Exactly solvable pieces for the mixed-spin (1/2, 5/2) Heisenberg model on the two-sublattice honeycomb lattice

Spins 1/2 (A sites) and 5/2 (B sites) sit on the infinite honeycomb lattice. Its 2D cell has two sites (A, B), and B(−1,0) is B shifted by (−1,0) cells. Each cell's three bonds are equivalent, with J = 1: A–B, A–B(−1,0), A–B(0,−1).
H = Σ J Sᵢ·Sⱼ counts each bond once, with ħ = 1. Bound the ground-state energy per site, e.

Decimal bounds are rounded outwards (lower ones down, upper ones up). Gaps and percentages come from the printed numbers.

Let c be the mean of ⟨S·S⟩ over the bonds. There are 3/2 bonds per site, so e = (3/2)c. An operator inequality on a small piece, averaged over its symmetry copies, constrains c in any state. Minimizing e under such constraints gives a lower bound. A piece's sites are numbered as listed, and a sum of spins shares its letter with its quantum number.

Single bonds allow −7/4 ≤ c ≤ 5/4 for spins 1/2 and 5/2, so e ≥ −21/8, with the optimum c = −7/4.

Stars.
(a) On the three-arm star {A, B, B(−1,0), B(0,−1)}, K = S₂+S₃+S₄ and T = S₁+K give S₁·K = (1/2)T(T+1) − (1/2)K(K+1) − 3/8, with minimum −17/4 at (K, T) = (15/2, 7) (next −15/4 at (13/2, 6), then −13/4 at (11/2, 5)). Its three bonds give 3c ≥ −17/4, which the last optimum's −21/4 violates.
By (a), e = (1/2)(3c) ≥ −17/8, now at c = −17/12.

Trial states give upper bounds.
Put B down and A up in every cell. Then 3 of 3 bonds are antiparallel, so c = −5/4 and e ≤ −15/8 = −1.875.
On each antiparallel bond, with i up and j down, now apply exp(−2iθ SˣᵢSʸⱼ), and write s = sin θ, u = cos θ. These gates commute, and a partner of spin S shortens a site's mean spin by u^(2S). Summing 2S over a site's partners gives m = 15 (A) and 3 (B). With g = uᵐ⁻¹, a gated bond's ⟨S·S⟩ is multiplied by gᵢgⱼ + s(gᵢ + gⱼ):
  c = −(5/4)u¹⁶ − (5/4)su² − (5/4)su¹⁴
At s = 0.12, c ≈ −1.3964 and e ≤ −2.0946.

Each row keeps the pieces above it, except in the last column. Gaps run from the exact fractions above to the −2.0946 of the gated state, relative to its magnitude.
pieces added | inequalities kept for these pieces (the strongest for each left side) | e ≥ | gap | e ≥ from these and single bonds
single bonds | 2 | −2.6250 | 25% | −2.6250
stars | 1 | −2.1250 | 1.5% | −2.1250

So −2.1250 ≤ e ≤ −2.0946.